Choosing moments to bound the energy of a seven-site cluster with nine bonds in the Hubbard model

The seven sites have one orbital each, and the nine bonds are 1–2–…–7, 1–6, 2–6 and 2–7. The Hamiltonian is H = −t Σ hᵢⱼ + U Σ nᵢ↑nᵢ↓, where hᵢⱼ = Σσ (c†ᵢσ cⱼσ + h.c.) hops along a bond. Here t = −1 and U = 2, so energies are in units of |t|.

E₀ is the lowest energy of this finite lattice model with five electrons. Which of 10 families of constraints raise a lower bound on it most cheaply?

Bounds are rounded outwards (lower ones down, upper ones up), and in the table of candidates, shares between 1.5% and 2% are rounded down. Unless stated otherwise, gaps and percentages come from the printed numbers.

The one-electron levels are −2, −1.618, −1.115, 0, 0.618, 1.254 and 2.861, so five free electrons leave an open shell, with one in the orbital at −1.115, at a total of −8.35. With the interaction, the best determinant found gives E₀ ≤ −6.5379, and a Lanczos vector of spin 1/2 over 735 determinants gives E₀ ≤ −6.8204. Their difference, 0.2825, serves as the correlation energy.

A ground state chosen with total Sᶻ = ½ makes the matrix ⟨A†B⟩ positive semidefinite for A, B in any list of operators, and has ⟨A†(Σnᵢ − 5)⟩ = ⟨A†(Sᶻ − ½)⟩ = 0, so the least ⟨H⟩ under these conditions is a lower bound. The first list has 1, cᵢσ, nᵢ, nᵢ↑nᵢ↓, cᵢ↑cᵢ↓, the spins Sᵢ and their adjoints. Operators that lead to an impossible sector are set to annihilate the state. Averaging over the four permutations of the sites that preserve H leaves 133 unknown moments, and the bound is −8.3394. No state has the optimal moments found. They make site 2 empty, single and double with probabilities p₀ = 0.000, p₁ = 1.000 and p₂ = 0.000, for which Cauchy–Schwarz limits √(⟨h₁₂⟩² + ⟨h₂₃⟩² + ⟨h₂₆⟩² + ⟨h₂₇⟩²) to √(8p₁)(√p₀ + √p₂) = 0.00, yet they have √(0.729² + 1.344² + 0.748² + 0.729²) = 1.85.

At site 2 the equations of motion are
  [c₂↑, H] = c₁↑ + c₃↑ + c₆↑ + c₇↑ + 2n₂↓c₂↑,
  [n₂↓c₂↑, H] = 2n₂↓c₂↑ + (n₂↓c₁↑ − S⁻₂c₁↓ + c†₁↓c₂↑c₂↓) + (n₂↓c₃↑ − S⁻₂c₃↓ + c†₃↓c₂↑c₂↓) + (n₂↓c₆↑ − S⁻₂c₆↓ + c†₆↓c₂↑c₂↓) + (n₂↓c₇↑ − S⁻₂c₇↓ + c†₇↓c₂↑c₂↓).
They suggest some of these 10 candidates, each taken together with adjoints, spin-rotated images and i ↔ j:
- Hubbard operators: nᵢ↓cᵢ↑ on the 7 sites
- bond hops: c†ᵢσ cⱼσ′ on the 9 bonds
- bond pairs: cᵢσ cⱼσ′ on the 9 bonds
- spin-dressed electrons: Sᶻᵢcⱼ↑ + S⁻ᵢcⱼ↓ on the 9 bonds
- pair-dressed holes: c†ⱼ↓cᵢ↑cᵢ↓ on the 9 bonds
- exchange operators: Sᵢ·Sⱼ on the 9 bonds
- assisted hops: Σσ (nᵢ,−σ − ½)c†ᵢσ cⱼσ on the 9 bonds
- distant spin dressings: Sᶻᵢcₖ↑ + S⁻ᵢcₖ↓ on the 10 pairs i, k two bonds apart
- distant hops: c†ᵢσ cₖσ′ on the 10 pairs i, k two bonds apart
- three-site density matrices: ρ ⪰ 0 on the 13 connected triples

Each round tries every candidate left. The table gives the share of the remaining gap that it closes, and in brackets the moments that it adds. Of those that close at least 2% and a third of the round's largest share, the best per added moment is kept. A row ends when its family is kept. We stop after six rounds. Figures for sets whose bounds aren't printed use unrounded values.

candidate | round 1 | round 2 | round 3 | round 4 | round 5 | round 6
Hubbard operators | 80% (54)
bond hops | 75% (254) | 26% (240) | 12% (194) | 8% (153) | 8% (97) | 7% (97)
bond pairs | 26% (123) | 0% (109) | 0% (91) | 0% (91) | 1% (51) | 1% (51)
spin-dressed electrons | <0.1% (188) | 63% (223)
pair-dressed holes | 43% (157) | 15% (203) | 21% (315) | 21% (410) | 50% (293)
exchange operators | 0% (60) | 0% (60) | 0% (56) | 0.2% (32) | 1% (17) | 0.1% (17)
assisted hops | 33% (227) | 1.9% (200) | 0.4% (194) | 0.1% (171) | 1% (78) | 0.3% (76)
distant spin dressings | <0.1% (214) | 28% (248) | 48% (405)
distant hops | 8% (286) | 3% (270) | 1.6% (229) | 6% (177) | 1.7% (162) | 1% (162)
three-site density matrices | 76% (831) | 58% (783) | 50% (656) | 40% (600)

round | added | moments | largest block | seconds for the kept set | E₀ ≥ | gap/correlation energy
1 | Hubbard operators | 187 | 11 | 0.07 | −7.1211 | 106%
2 | spin-dressed electrons | 410 | 15 | 0.3 | −6.9314 | 39%
3 | distant spin dressings | 815 | 23 | 1.0 | −6.8781 | 20%
4 | three-site density matrices | 1415 | 23 | 3.1 | −6.8549 | 12%
5 | pair-dressed holes | 1708 | 30 | 5.8 | −6.8377 | 6.1%
6 | bond hops | 1805 | 30 | 6.0 | −6.8365 | 5.7%

The spin-dressed electrons work together with the Hubbard operators: they raise the bound by under 0.001 in round 1, but by 0.1897 in round 2. Once the Hubbard operators are in, the gain from three-site density matrices falls from 1.158 to 0.173. Leaving one family out of the final set multiplies its gap by 3.6 (Hubbard operators), 3.4 (spin-dressed electrons), 1.85 (distant spin dressings), 2.1 (three-site density matrices), 1.98 (pair-dressed holes) and 1.07 (bond hops).

Here are some uncertified moments of the optima found, beside the symmetry-averaged trial state's. Spin correlations are left out where the energy needn't fix them yet.

moment | round 1 | round 2 | round 6 | trial state
⟨n₁⟩ | 0.575 | 0.537 | 0.529 | 0.528
⟨n₂⟩ | 0.864 | 0.905 | 0.940 | 0.945
⟨n₃⟩ | 0.720 | 0.715 | 0.706 | 0.704
⟨n₄⟩ | 0.682 | 0.687 | 0.650 | 0.646
⟨n₁↑n₁↓⟩ | 0.019 | 0.022 | 0.028 | 0.029
⟨n₂↑n₂↓⟩ | 0.100 | 0.146 | 0.171 | 0.178
⟨n₃↑n₃↓⟩ | 0.039 | 0.062 | 0.070 | 0.073
⟨n₄↑n₄↓⟩ | 0.032 | 0.042 | 0.037 | 0.037
⟨h₁₂⟩ | −0.757 | −0.757 | −0.749 | −0.748
⟨h₂₃⟩ | −1.133 | −1.205 | −1.275 | −1.290
⟨h₂₆⟩ | −0.526 | −0.601 | −0.671 | −0.684
⟨h₃₄⟩ | −1.000 | −0.950 | −0.886 | −0.878
⟨S₁·S₂⟩ | – | −0.066 | −0.064 | −0.062
⟨S₂·S₃⟩ | – | −0.216 | −0.224 | −0.225
⟨S₂·S₆⟩ | – | −0.026 | −0.042 | −0.046
⟨S₃·S₄⟩ | – | −0.123 | −0.073 | −0.069

The mean occupations per one-electron orbital, each rounded on its own, are:

level | round 1 | round 2 | round 6 | trial state
−2.000 | 1.931 | 1.948 | 1.937 | 1.936
−1.618 | 1.681 | 1.810 | 1.920 | 1.941
−1.115 | 1.175 | 1.110 | 1.009 | 0.998
0.000 | 0.119 | 0.032 | 0.038 | 0.036
0.618 | 0.077 | 0.056 | 0.058 | 0.053
1.254 | 0.010 | 0.026 | 0.018 | 0.016
2.861 | 0.005 | 0.019 | 0.020 | 0.020

With the multipliers checked in interval arithmetic, the families kept give −6.8365 ≤ E₀ ≤ −6.8204. For other values of U, here is the bracket with the first list and Hubbard operators, and the share of it that one more family closes.

U | −8 | −2 | 1 | 4 | 8 | 16
E₀ ≤ | −20.153 | −10.564 | −7.499 | −5.913 | −5.146 | −4.692
E₀ ≥ | −21.270 | −10.856 | −7.586 | −6.669 | −6.383 | −6.233
bond hops | 16% | 27% | 24% | 21% | 20% | 20%
bond pairs | 0% | 0% | 0% | 0% | 0% | 0%
spin-dressed electrons | 19% | 38% | 62% | 62% | 65% | 66%
pair-dressed holes | 27% | 30% | 21% | 9% | 4% | 2%
exchange operators | 0% | 0% | 0% | 0% | 0% | 0%
assisted hops | 8% | 0% | 0.4% | 12% | 31% | 48%
distant spin dressings | 3% | 8% | 30% | 15% | 12% | 11%
distant hops | 0% | 2% | 4% | 2% | 2% | 1%
three-site density matrices | 71% | 65% | 55% | 56% | 60% | 66%